Raising a lower bound for paired electrons, a few operators at a time: 6 electrons in 6 orbitals of the molecule CN1C=C1S with its N–C3 bond stretched to 2.30 Å

The molecule C₃H₅NS (SMILES CN1C=C1S, with its heavy atoms numbered from the left), with its N–C3 bond stretched from 1.49 to 2.30 Å. Bond lengths in Å: C3–C4 1.37; N–C4 1.30; C3–H9 1.08. We keep 6 electrons in 6 localized RHF/6-31G orbitals, and freeze the other 40. Filled in the mean field: 1 = σ(C3–C4), 2 = σ(C3–H9), 3 = π(N–C4). Empty: 4 = p(C3), 5 = σ*(C3–H9), 6 = σ*(C3–C4).

We keep only the states in which every orbital is empty or holds a pair (seniority zero), so that each orbital is a pseudospin. Let b_p remove the pair from orbital p, and n_p = b_p†b_p. Operators on different orbitals commute, b_p b_p = 0 and b_p b_p† = 1 − n_p. Then H = Σ ε_p n_p + Σ_(p<q) [V_pq n_p n_q + K_pq (b_p†b_q + b_q†b_p)], where ε is the energy of a pair, V the repulsion of two pairs and K the exchange integral. It is defined by these rounded values, in millihartree, and any others are zero.
ε1 = −5728, ε2 = −4768, ε3 = −3938, ε4 = −4058, ε5 = −2946, ε6 = −3402
V12 = 1629, V13 = 1509, V14 = 1936, V15 = 1612, V16 = 2380, V23 = 982, V24 = 1881, V25 = 2249, V26 = 1679, V34 = 1115, V35 = 957, V36 = 1500, V45 = 1859, V46 = 1954, V56 = 1667
K12 = 17, K13 = 24, K14 = 33, K15 = 18, K16 = 149, K23 = 4, K24 = 43, K25 = 158, K26 = 23, K34 = 31, K35 = 3, K36 = 13, K45 = 29, K46 = 34, K56 = 22

E₀ is the lowest energy of this H for 3 pairs. Leaving out states can only raise the energy, so a lower bound for this H is not one for the whole active space. ⟨H⟩ is linear in the moments, the expectation values of normal-ordered products. As H is real, we can take the state to be real, so that a product and its adjoint have the same moment. Minimizing ⟨H⟩ over all values of the moments that meet a chosen set of necessary conditions is a semidefinite program, and gives a lower bound (the moment or sum-of-squares hierarchy, or bootstrap).

The conditions that we impose are:
- Products of occupations have the moments of some probability distribution over determinants with 3 pairs. Any other moment has the box bounds ±0.5.
- The square O†O has ⟨O†O⟩ ≥ 0 for every real combination O of the operators in a chosen basis, so that their moment matrix ⟨A†B⟩ is positive semidefinite. The basis can hold products of b, b† and n on up to two orbitals. The matrix has a block for each change in the number of pairs: b (with nb), b† (with nb†), b†b (with 1, n and nn), bb and b†b†. A moment enters the program when it first appears in H or in a condition, so a larger basis can bring new unknowns. So we test a candidate on the known part of its matrix, leaving out the operators whose products with it are new moments.

This H is small enough to diagonalize, so we do that first. To make a trial state, we take the main kets of the exact lowest state, and optimize and round their amplitudes. This trial state, which we don't normalize, gives an upper bound. Its kets list the orbitals that hold a pair.
ψ = 500|1 2 3⟩ − 44|1 3 5⟩ − 31|2 3 6⟩ − 17|1 3 4⟩ − 12|1 2 4⟩ − 10|2 3 4⟩ − 4|1 3 6⟩ − 3|2 3 5⟩ + 3|3 5 6⟩ − 2|1 2 6⟩
Its energy is U ≈ −10340.209, and its correlation energy, counted from its first ket, is 26. The orbitals hold 1.99, 1.98, 2.00, 0.00, 0.02 and 0.01 electrons. By the gap we mean U minus the lower bound, and by a gain or loss a rise or fall of the lower bound. We also use E₀ to judge our progress and decide when to stop.

We start with these operators in the basis:
Block b: b1, b2, b3, b4, b5, b6
The bound is then −10379.5.

At each step we look for single operators or small groups that would rule out the current minimizer, and shortlist them, mainly by cheap estimates that use ψ. We try each candidate by solving again, and keep the one that raises the bound most per operator. Those that we show or work through are picked afterwards: the winner, and a sample that favours large gains and violations. Choices are made before rounding, and ties or very near ties are broken arbitrarily. Gains, losses and computed bounds follow from the rounded gaps, so a very small gain or loss shows as zero. Moments, matrix entries, weights and other diagnostics are each rounded from unrounded values, so they can disagree in the last digits, or show as zero when small. Numbers are computed in floating point unless they are called proved. Proved bounds are rounded outwards, and the windows between them come from the printed numbers, as do percentages. By the minimizer we mean the optimal moments, taken near their analytic centre if they aren't unique.

The dual solution is a certificate: it writes ⟨H⟩ as the bound plus nonnegative terms, such as weighted squares. A term's slack is its value in ψ, so the slacks add up to the gap and show where the bound, or ψ, falls short. In a tight certificate, an operator's square can therefore have a large weight only if the operator nearly annihilates ψ. A certificate's split into squares isn't unique, so squares that we quote in different places can come from different splits.

Step 1. The gap is 39.3. We try 20 candidates.
Terms with most slack, taking at most one from each block: 39(0.5 + ⟨b1†b3⟩) has 20; 21(0.5 + ⟨b1†b2⟩) has 10; the square of b6 + 0.47 b4 + 0.39 b1 + 0.35 b2 + … with weight 28 has 8.
The off-diagonal moments that lower the minimizer's energy most, relative to ψ, are ⟨b1†b3⟩ = −0.5 (0.00 in ψ; coefficient 48 in ⟨H⟩, counting every term with this moment), ⟨b1†b2⟩ = −0.5 (0.00 in ψ; coefficient 34 in ⟨H⟩) and ⟨b2†b3⟩ = −0.49 (0.00 in ψ; coefficient 8 in ⟨H⟩).
As a check, we then solve for each operator not yet in block b, with these gains: n1b2 → 12.3; n1b3 → 20.6; n1b4 → 0.0; n1b5 → 0.3; n1b6 → 0.9; n2b1 → 10.9; n2b3 → 2.1; n2b4 → 0.0; n2b5 → 0.0; n2b6 → 0.0; n3b1 → 19.5; n3b2 → 2.2; n3b4 → 0.0; n3b5 → 0.0; n3b6 → 0.0; n4b1 → 0.0; n4b2 → 0.0; n4b3 → 0.0; n4b5 → 0.0; n4b6 → 0.0; n5b1 → 0.0; n5b2 → 0.0; n5b3 → 0.0; n5b4 → 0.0; n5b6 → 0.0; n6b1 → 0.0; n6b2 → 0.0; n6b3 → 0.0; n6b4 → 0.0; n6b5 → 0.0.
The best of these is also the best of our candidates. We keep n1b3. To see why n1b3 and b3 go together, note that n1b3|1 2 3⟩ = b3|1 2 3⟩. So this ket of ψ is annihilated by n1b3 − b3. Its square averages to 0.004 in ψ, against 1.0 for n1b3 alone. The new certificate has n1b3 in the square of b3 − n1b3 + 0.07 b1 + …, with weight 315.

Step 2. The gap is 18.70. We try 21 candidates, and show 9.
Terms with most slack: 25(0.5 + ⟨b1†b2⟩) has 12.7; the square of b3 − 0.99 n1b3 + 0.57 b6 + 0.27 b4 + … with weight 300 has 3.2.
(a) The minimizer has ⟨n1b2†b3⟩ = −0.5 (0.00 in ψ; coefficient 0 in ⟨H⟩), ⟨n1⟩ = 1.00, ⟨n1n2⟩ = 0.99 and ⟨n1n3⟩ = 1.00. For O = b2†b1 + b3†b1,
⟨O†O⟩ = [⟨n1⟩ − ⟨n1n2⟩] + [⟨n1⟩ − ⟨n1n3⟩] + 2⟨n1b2†b3⟩ = 0.01 + 0.00 − 1.00 = −0.99, against 0.01 in ψ.
Adding b2†b1 and b3†b1 would constrain ⟨n1b2†b3⟩, whose box-bound term has slack 2.5. They gain 2.50.
(b) The minimizer has ⟨b1†b2⟩ = −0.5 (0.00 in ψ; coefficient 34 in ⟨H⟩) and ⟨n2⟩ = 0.99. For O = b2 − 0.9 n1b2 + 0.4 b1,
⟨O†O⟩ = ⟨n2⟩ + 0.81⟨n1n2⟩ + 0.16⟨n1⟩ − 1.8⟨n1n2⟩ + 0.8⟨b1†b2⟩ = 0.99 + 0.80 + 0.16 − 1.78 − 0.40 = −0.23, against 0.17 in ψ.
Adding n1b2 would bring in the new moments ⟨n1b2†b4⟩, ⟨n1b2†b5⟩ and ⟨n1b2†b6⟩, and constrain ⟨n1b2†b3⟩, whose box-bound term has slack 2.5. It gains 10.78.
(c) For O = n1b2† + n2b1†,
⟨O†O⟩ = [⟨n1⟩ − ⟨n1n2⟩] + [⟨n2⟩ − ⟨n1n2⟩] + 2⟨b1†b2⟩ = 0.01 + 0.00 − 1.00 = −0.99, against 0.02 in ψ.
Adding n1b2† and n2b1† would constrain ⟨b1†b2⟩, whose box-bound term has slack 12.7. They gain 12.53.
Gains from other candidates: the constant, b2†b1 and b3†b1 → 12.88; n2b1 → 10.58; n3b1 → 1.59; b1† and b2† → 12.48; b1† and n1b2† → 12.50; n1b2† and n2b3† → 2.50.
We keep n1b2. Note that n1b2|1 2 3⟩ = b2|1 2 3⟩. So this ket of ψ is annihilated by n1b2 − b2. Its square averages to 0.004 in ψ, against 1.0 for n1b2 alone. The new certificate has n1b2 in the square of b2 − n1b2 + 0.09 b1 + …, with weight 150.

Step 3. The gap is 7.92. We try 20 candidates, and show 8.
Terms with most slack: the square of b3 − 0.98 n1b3 + 0.92 b6 + 0.54 b2 + … with weight 171 has 4.3; 5.0(0.5 + ⟨n1b2†b3⟩) has 2.5.
(a) The minimizer has ⟨n1b2†b3⟩ = −0.5 (0.00 in ψ; coefficient 0 in ⟨H⟩), ⟨n1⟩ = 0.99, ⟨n2⟩ = 0.99, ⟨n1n2⟩ = 0.99 and ⟨n2n3⟩ = 0.99. For O = b3†b2 + 0.8 n1 − 0.5 n1n2,
⟨O†O⟩ = [⟨n2⟩ − ⟨n2n3⟩] + 0.64⟨n1⟩ + 0.25⟨n1n2⟩ + 1.6⟨n1b2†b3⟩ − 0.8⟨n1n2⟩ = 0.00 + 0.63 + 0.25 − 0.80 − 0.79 = −0.71, against 0.10 in ψ.
Adding n1, b3†b2 and n1n2 gains 2.51.
(b) For O = n1b2† + n2b3†,
⟨O†O⟩ = [⟨n1⟩ − ⟨n1n2⟩] + [⟨n2⟩ − ⟨n2n3⟩] + 2⟨n1b2†b3⟩ = 0.00 + 0.00 − 1.00 = −1.00, against 0.01 in ψ.
Adding n1b2† and n2b3† gains 2.51.
(c) The minimizer has ⟨n1n3⟩ = 0.99. For O = b2 − 0.9 n3b2 + 0.4 n1b3,
⟨O†O⟩ = ⟨n2⟩ + 0.81⟨n2n3⟩ + 0.16⟨n1n3⟩ − 1.8⟨n2n3⟩ + 0.8⟨n1b2†b3⟩ = 0.99 + 0.80 + 0.16 − 1.78 − 0.40 = −0.23, against 0.17 in ψ.
Adding n3b2 would bring in 4 new moments. It gains 3.22.
Gains from other candidates: b2†b1 and b3†b1 → 2.51; n2b3 → 2.64; n3b1 → 2.99; n1b2†, n1b3† and n2b3† → 2.51; n1b3† and n3b2† → 2.51.
We keep n3b2. Note that n3b2|1 2 3⟩ = b2|1 2 3⟩. So this ket of ψ is annihilated by n3b2 − b2. Its square averages to 0.001 in ψ, against 1.0 for n3b2 alone. The new certificate has n3b2 in the square of b2 − 0.69 n3b2 + 0.57 n1b3 − 0.56 b3 + …, with weight 222.

If a square averages to −v at the minimizer, forcing it up to zero should raise the bound by about kv²/2, where k is its stiffness. A new operator often gains more than that, since it allows other squares too. One extra solve gives the stiffness of every square: 1/k = gᵀ(∇²Φ)⁻¹g, where g is the gradient of that average with respect to the independent moments, and Φ = −μ Σ log det is the interior-point solver's barrier, summed over the blocks and scalar inequalities, at the central path's point with μ = gap/200. These estimates can be a poor guide, so we leave them out at steps where box bounds account for much of the gap, and out of a step's table, or its set of worked examples, if that has an estimate far above the gap.

Step 4. The gap is 4.70. We try 21 candidates, and show 7.
Terms with most slack: the square of b3 − 0.99 n1b3 + 0.75 b6 − 0.51 n1b2 + … with weight 228 has 3.9.
(a) The minimizer has ⟨n3n4⟩ = 0 (0.0015 in ψ), ⟨n2n3⟩ = 0.99 and ⟨n3b2†b4⟩ = −0.035. For O = n3b4 + 0.04 n3b2,
⟨O†O⟩ = ⟨n3n4⟩ + 0.0016⟨n2n3⟩ + 0.08⟨n3b2†b4⟩ = 0.00000 + 0.00158 − 0.00280 = −0.00122, against 0.00044 in ψ.
Adding n3b4 would bring in 4 new moments, and give the enlarged matrix the lowest eigenvalue −0.0019, whose eigenvector's square has stiffness 38000, which suggests a gain of 0.07. It gains 0.07.
(b) The minimizer has ⟨b1†b3⟩ = −0.067 (0.00 in ψ; coefficient 48 in ⟨H⟩), ⟨n1⟩ = 0.99, ⟨n3⟩ = 1.00 and ⟨n1n3⟩ = 0.992. For O = b1 + b3 − n1b3 − n3b1,
⟨O†O⟩ = ⟨n1⟩ + ⟨n3⟩ + 2⟨n1n3⟩ + 2⟨b1†b3⟩ − 4⟨n1n3⟩ = 0.990 + 1.000 + 1.984 − 0.134 − 3.968 = −0.128, against 0.006 in ψ.
Adding n3b1 would bring in the new moments ⟨n3b1†b4⟩, ⟨n3b1†b5⟩ and ⟨n3b1†b6⟩, and give eigenvalue −0.036 and stiffness 5300, so we expect 3.4. It gains 2.00.
Gains from other candidates: n2b1 → 0.95; n2b3 → 0.04; b1†, n1b2† and n1b3† → 2.99; n1b3† and n3b1† → 2.00; b1†b3† and b1†b6† → 1.42.
We keep n3b1. Note that n3b1|1 2 3⟩ = b1|1 2 3⟩. So this ket of ψ is annihilated by n3b1 − b1. Its square averages to 0.001 in ψ, against 1.0 for n3b1 alone. The new certificate has n3b1 in the square of b3 − n1b3 − 0.61 n3b1 + 0.6 b1 + …, with weight 37.

Step 5. The gap is 2.698. We try 21 candidates, and show 10.
Terms with most slack: the square of b2 − 0.84 n1b2 + 0.62 b6 + 0.3 b4 + … with weight 362 has 2.0.
(a) The minimizer has ⟨b2†b3⟩ = −0.07 (0.00 in ψ; coefficient 8 in ⟨H⟩), ⟨n3b1†b2⟩ = −0.04 (0.00 in ψ; coefficient 0 in ⟨H⟩), ⟨n3⟩ = 0.994, ⟨n1n3⟩ = 0.99, ⟨n2n3⟩ = 0.99 and ⟨b1†b3⟩ = 0.00. For O = n3b2† + 0.9 b3† + 0.6 n3b1†,
⟨O†O⟩ = [⟨n3⟩ − ⟨n2n3⟩] + 0.81[1 − ⟨n3⟩] + 0.36[⟨n3⟩ − ⟨n1n3⟩] + 1.8⟨b2†b3⟩ + 1.2⟨n3b1†b2⟩ + 1.08⟨b1†b3⟩ = 0.004 + 0.005 + 0.001 − 0.126 − 0.048 + 0.000 = −0.164, against 0.015 in ψ.
Adding b3†, n3b1† and n3b2† would give eigenvalue −0.082 and stiffness 650, so we expect 2.2. They gain 0.984.
(b) The minimizer has ⟨b1†b2⟩ = −0.045 (0.00 in ψ; coefficient 34 in ⟨H⟩), ⟨n1⟩ = 1.00, ⟨n2⟩ = 0.99 and ⟨n1n2⟩ = 0.990. For O = b2 − n1b2 + 0.9 b1 − 0.9 n2b1,
⟨O†O⟩ = ⟨n2⟩ + 1.81⟨n1n2⟩ + 0.81⟨n1⟩ − 3.62⟨n1n2⟩ + 1.8⟨b1†b2⟩ = 0.990 + 1.792 + 0.810 − 3.584 − 0.081 = −0.073, against 0.014 in ψ.
Adding n2b1 would bring in 4 new moments, and give eigenvalue −0.027 and stiffness 1800, so we expect 0.66. It gains 0.635.
Gains from other candidates: b2†b1 and b3†b1 → 0.283; n1b6 → 0.241; n2b3 → 0.285; n3b6 → 0.252; b1†, b3† and n3b2† → 0.984; n1b2† and n1b3† → 0.283; n1b3†, n3b1† and n3b2† → 0.984; b1†b2† and b1†b6† → 0.598.
We keep n2b1. The new certificate has n2b1 in the square of n1b2 − 0.97 b2 − 0.09 b1 + 0.09 n2b1 + …, with weight 139.

Step 6. The gap is 2.063. We try 20 candidates, and show 9.
(a) The minimizer has ⟨n3n6⟩ = 0.0001 (0.004 in ψ), ⟨n3b1†b6⟩ = −0.071 (−0.062 in ψ; coefficient 0 in ⟨H⟩) and ⟨n1n3⟩ = 0.99. For O = n3b6 + 0.1 n3b1,
⟨O†O⟩ = ⟨n3n6⟩ + 0.01⟨n1n3⟩ + 0.2⟨n3b1†b6⟩ = 0.0001 + 0.0099 − 0.0142 = −0.0042, against 0.0015 in ψ.
Adding n3b6 would bring in 4 new moments, and give eigenvalue −0.0082 and stiffness 66000, so we expect 2.2, except that a gain can't exceed the gap. It gains 1.162.
(b) For O = b3b6 + 0.1 b1b3,
⟨O†O⟩ = ⟨n3n6⟩ + 0.01⟨n1n3⟩ + 0.2⟨n3b1†b6⟩ = 0.0001 + 0.0099 − 0.0142 = −0.0042, against 0.0015 in ψ.
Adding b1b3 and b3b6 would give eigenvalue −0.0050 and stiffness 170000, so we expect 2.1, except that a gain can't exceed the gap. They gain 1.136.
(c) The minimizer has ⟨b2†b3⟩ = −0.072 (0.00 in ψ; coefficient 8 in ⟨H⟩), ⟨n2⟩ = 0.99, ⟨n3⟩ = 0.99 and ⟨n2n3⟩ = 0.985. For O = b2 + b3 − n3b2 − 0.9 n2b3,
⟨O†O⟩ = ⟨n2⟩ + ⟨n3⟩ + 1.81⟨n2n3⟩ + 2⟨b2†b3⟩ − 3.8⟨n2n3⟩ = 0.990 + 0.990 + 1.783 − 0.144 − 3.743 = −0.124, against 0.021 in ψ.
Adding n2b3 would bring in the new moments ⟨n2b3†b4⟩, ⟨n2b3†b5⟩ and ⟨n2b3†b6⟩, and give eigenvalue −0.044 and stiffness 880, so we expect 0.85. It gains 0.325.
Gains from other candidates: b1†b6 and n1n3 → 1.136; n1b6 → 1.140; n1b6 and n2b6 → 1.148; n2b4 → 0.004; n1b2† and n2b3† → 0.325; n6b1† and n3b6† → 1.136.
We keep n3b6. Note that n3b6|2 3 6⟩ = n3b1|1 2 3⟩. These kets have amplitudes −31 and 500 in ψ, so they cancel in n3b6 + 0.062 n3b1. Its square averages to 0.000068 in ψ, against 0.0039 for n3b6 alone. The new certificate has n3b6 in the square of n3b6 − 0.46 b6 + 0.07 n3b1 − 0.03 b1 + …, with weight 4367.

Step 7. The gap is 0.901. We try 21 candidates, and show 7.
(a) The minimizer has ⟨n1b2†b3⟩ = −0.051 (0.00 in ψ; coefficient 0 in ⟨H⟩), ⟨n1⟩ = 0.996, ⟨n1n2⟩ = 0.99 and ⟨n1n3⟩ = 0.99. For O = n1b2† + n1b3†,
⟨O†O⟩ = [⟨n1⟩ − ⟨n1n2⟩] + [⟨n1⟩ − ⟨n1n3⟩] + 2⟨n1b2†b3⟩ = 0.006 + 0.006 − 0.102 = −0.090, against 0.011 in ψ.
Adding n1b2† and n1b3† would give eigenvalue −0.046 and stiffness 810, so we expect 0.86. They gain 0.214.
(b) For O = b2†b1 + b3†b1,
⟨O†O⟩ = [⟨n1⟩ − ⟨n1n2⟩] + [⟨n1⟩ − ⟨n1n3⟩] + 2⟨n1b2†b3⟩ = 0.006 + 0.006 − 0.102 = −0.090, against 0.011 in ψ.
Adding b2†b1 and b3†b1 would give eigenvalue −0.046 and stiffness 810, so we expect 0.86. They gain 0.214.
(c) The minimizer has ⟨b2†b3⟩ = −0.051 (0.00 in ψ; coefficient 8 in ⟨H⟩), ⟨n2⟩ = 0.99, ⟨n3⟩ = 1.00 and ⟨n2n3⟩ = 0.990. For O = b2 + b3 − n3b2 − 0.9 n2b3,
⟨O†O⟩ = ⟨n2⟩ + ⟨n3⟩ + 1.81⟨n2n3⟩ + 2⟨b2†b3⟩ − 3.8⟨n2n3⟩ = 0.990 + 1.000 + 1.792 − 0.102 − 3.762 = −0.082, against 0.021 in ψ.
Adding n2b3 would bring in the new moments ⟨n2b3†b4⟩, ⟨n2b3†b5⟩ and ⟨n2b3†b6⟩, and give eigenvalue −0.031 and stiffness 1700, so we expect 0.82. It gains 0.218.
Gains from other candidates: n1, b3†b2 and n1n2 → 0.214; n3b4 → 0.091; n1b2† and n2b3† → 0.214; n2b3† and n3b2† → 0.214.
We keep n2b3. The new certificate has n2b3 in the square of b2 + 0.65 n3b1 − 0.54 n1b2 − 0.16 n2b3 + …, with weight 34.

Step 8. The gap is 0.683. We try 21 candidates, and show 8.
Terms with most slack: the square of b4 + 0.65 b5 + 0.44 b2 + 0.32 b1 + … with weight 222 has 0.27; 351⟨n2n3n4⟩ has 0.14.
(a) The minimizer has ⟨b1†b2⟩ = −0.0061 (0.002 in ψ; coefficient 34 in ⟨H⟩), ⟨n1⟩ = 0.9960, ⟨n2⟩ = 0.991, ⟨n1n2⟩ = 0.9868, ⟨n1n5⟩ = 0.01, ⟨n1b2†b5⟩ = −0.087 and ⟨n2b1†b5⟩ = −0.009. For O = n1b2† + 0.8 n2b1† + 0.1 n1b5†,
⟨O†O⟩ = [⟨n1⟩ − ⟨n1n2⟩] + 0.64[⟨n2⟩ − ⟨n1n2⟩] + 0.01[⟨n1⟩ − ⟨n1n5⟩] + 1.6⟨b1†b2⟩ + 0.2⟨n1b2†b5⟩ + 0.16⟨n2b1†b5⟩ = 0.0092 + 0.0027 + 0.0099 − 0.0098 − 0.0174 − 0.0014 = −0.0068, against 0.0058 in ψ.
Adding n1b2†, n2b1† and n1b5† would give eigenvalue −0.0041 and stiffness 78000, so we expect 0.66. They gain 0.105.
(b) The minimizer has ⟨n1n2n4⟩ = 0.0011 (0.0006 in ψ), ⟨n2n3n4⟩ = 0 (0.0004 in ψ), ⟨n2b1†b4⟩ = −0.026 (−0.020 in ψ; coefficient 0 in ⟨H⟩), ⟨n1n4⟩ = 0.0026, ⟨n2n4⟩ = 0.0011, ⟨n3n4⟩ = 0.0015, ⟨n1n3n4⟩ = 0.0015 and ⟨n3b1†b4⟩ = −0.026. For O = n2b4 + 0.9 n3b4 − 0.7 n1b4 + 0.05 b1,
⟨O†O⟩ = ⟨n2n4⟩ + 0.81⟨n3n4⟩ + 0.49⟨n1n4⟩ + 0.0025⟨n1⟩ + 1.8⟨n2n3n4⟩ − 1.4⟨n1n2n4⟩ + 0.1⟨n2b1†b4⟩ − 1.26⟨n1n3n4⟩ + 0.09⟨n3b1†b4⟩ = 0.0061 (diagonal) − 0.0084 (cross terms) = −0.0023, against 0.00026 in ψ.
Adding n1b4, n2b4 and n3b4 would bring in 10 new moments, and give eigenvalue −0.0015 and stiffness 42000, so we expect 0.047. They gain 0.190, and separately they gain 0.001, 0.001 and 0.002.
Gains from other candidates: b1†b3, b2†b3 and b5†b3 → 0.038; n2b4 → 0.001; n6b2 → 0.051; b2†, n2b1† and n2b5† → 0.068; n1b2†, n2b1† and n2b5† → 0.105; n1b2†, n2b1† and n2b6† → 0.145.
We keep n1b4, n2b4 and n3b4.

Step 9. The gap is 0.493. We try 18 candidates, and show 7.
Terms with most slack: the square of n3b4 + 0.46 n3b6 − 0.41 b4 + 0.33 n3b1 + … with weight 441 has 0.29.
Off the diagonal, the energy is lowered most by ⟨b1†b6⟩ = −0.0627 (−0.0617 in ψ; coefficient 298 in ⟨H⟩), ⟨b1†b2⟩ = −0.006 (0.002 in ψ; coefficient 34 in ⟨H⟩) and ⟨b3†b4⟩ = −0.0267 (−0.0237 in ψ; coefficient 62 in ⟨H⟩).
add | lowest eigenvector of the enlarged matrix | eigenvalue −v | eigenvector's square in ψ | k | kv²/2 | gain
b1†b3, b2†b3, b5†b3 | 0.8 b2†b3 + 0.6 b1†b3 + 0.07 b5†b3 | −0.0043 | 0.0035 | 53000 | 0.49 | 0.111
n6b2 | 0.5 b6 + 0.5 n3b6 + 0.4 n1b2 + 0.4 n6b2 + … | −0.00019 | 0.00015 | 1800000 | 0.032 | 0.048
n6b3 | 0.9 b6 + 0.2 n1b3 − 0.2 b3 + 0.2 n6b3 + … | −0.000021 | 0.000032 | 6900000 | 0.002 | 0.004
b1†, b2†, n2b5† | 0.8 b2† + 0.6 b1† + 0.07 n2b5† | −0.0044 | 0.0035 | 96000 | 0.93 | 0.120
b2†, b5†, n2b1† | 0.8 b2† + 0.6 n2b1† + 0.07 b5† | −0.0044 | 0.0035 | 110000 | 1.1 | 0.120
b2†, n2b1†, n2b5† | 0.8 b2† + 0.6 n2b1† + 0.07 n2b5† | −0.0044 | 0.0035 | 110000 | 1.1 | 0.120
n2b1†, n3b2†, n2b5† | 0.8 n3b2† + 0.6 n2b1† + 0.07 n2b5† | −0.0044 | 0.0035 | 56000 | 0.54 | 0.111
We keep n6b2.

Step 10. The gap is 0.445. We try 18 candidates.
As a check, we then solve for each operator not yet in block b, with these gains: n1b5 → 0.003; n1b6 → 0.019; n2b5 → 0.032; n2b6 → 0.002; n3b5 → 0.000; n4b1 → 0.000; n4b2 → 0.004; n4b3 → 0.001; n4b5 → 0.000; n4b6 → 0.000; n5b1 → 0.012; n5b2 → 0.000; n5b3 → 0.005; n5b4 → 0.000; n5b6 → 0.000; n6b1 → 0.056; n6b3 → 0.005; n6b4 → 0.001; n6b5 → 0.001.
The best of these is also the best of our candidates. We keep n6b1.

In tables, O combines the new operators, and perhaps some already in the basis, so that its square has a negative average at the minimizer.

Steps 11 to 13, showing only what we keep:
step | gap | add | O | ⟨O†O⟩ | in ψ | gain
11 | 0.389 | n6b3 | b1 + b3 − n1b3 − n3b1 − 0.8 n6b3 | −0.0021 | 0.0023 | 0.043
12 | 0.346 | n2b5 | n2b5 + 0.01 n2b1 | −0.000078 | 0.000016 | 0.034
13 | 0.312 | b1†b6†, b2†b6†, b4†b6† | b1†b6† + 0.3 b2†b6† + 0.03 b4†b6† | −0.0010 | 0.0010 | 0.067

With 17 operators added, the bound is −10340.454 and the gap is 0.245. We stop here to keep the program small.

Gains from completing one block: b†b → 0.176; b → 0.026; b† → 0.176; bb → 0.072; b†b† → 0.071.
Putting every allowed operator into the basis would leave a gap of 0.069.

To see which of the first 12 choices still matter, we take each out of the final basis in turn:
operators | gain when added | loss if removed now
n1b3 | 20.6 | 0.622
n1b2 | 10.78 | 0.037
n3b2 | 3.22 | 0.410
n3b1 | 2.00 | 1.712
n2b1 | 0.635 | 0.034
n3b6 | 1.162 | 1.187
n2b3 | 0.218 | 0.063
n1b4, n2b4, n3b4 | 0.190 | 0.061
n6b2 | 0.048 | 0.066
n6b1 | 0.056 | 0.163
n6b3 | 0.043 | 0.046
n2b5 | 0.034 | 0.033

A cheaper search takes the candidate with the highest score per operator at each step, without trying the others. Let −v be the lowest eigenvalue that the candidate's block would have at the minimizer, and s the average in ψ of that eigenvector's square. From the same start, each score picks up to 13 operators, and stops sooner if it finds no candidate that fits. These are its picks, and the gap after each:
By the violation v: b1†, b2† and b3† → 1.708; b6† → 0.543; b4† → 0.241; b5† → 0.194; n6b3† → 0.193; n6b4 → 0.185; n6b2 → 0.153; n6b2† → 0.150; n6b1 → 0.144; n6b3 → 0.130; n6b5 → 0.122.
By the relative violation v/(v + s): n1b6 → 38.4; n3b1 → 17.26; n1b3 → 16.12; b1†b2† and b1†b6† → 14.23; b1†b3† → 14.14; b2†b3† → 14.14; n1b5 → 13.88; b1†b5† → 7.72; n1b4 → 7.60; b3†b4† → 7.60; n6b4 → 7.41; n6b1 → 7.41.
By their product v²/(v + s): b1†, b2† and b3† → 1.708; n1b6† and n6b1† → 0.756; n1b2 → 0.591; n1b2† → 0.590; b6† → 0.542; b4† → 0.241; n6b1 → 0.232; b5† → 0.144; n1b6 → 0.143; n4b3† → 0.135.
The search above left 0.346 after 13 operators.

The sum-of-squares certificate for the conditions that we chose, rounded to rational numbers and verified in exact arithmetic, proves E₀ ≥ −10340.455. These are some of its main squares:
weight | operator | slack
5113 | n3b6 − 0.45 b6 + 0.08 n3b1 − 0.07 n3b4 + … | 0.031
4115 | n2b5 − 0.43 b5 − 0.04 b2 + … | 0.011
1734 | b4 − 0.48 n2b4 − 0.48 n1b4 − 0.36 n3b4 + … | 0.013
1253 | n2b4 − 0.32 n1b4 − 0.23 n3b4 − 0.07 n3b2 + … | 0.010
1017 | b5 + 0.09 b2 + … | 0.014
818 | b6 − 0.28 n6b1 + 0.11 n1b4 + 0.06 n1b3 + … | 0.026

With the trial state, we have proved −10340.455 ≤ E₀ ≤ −10340.209, a window of 0.246, or 0.95% of ψ's correlation energy. Our earlier diagonalization gave E₀ ≈ −10340.278, so the lower bound is off by 0.177 and the upper by 0.069.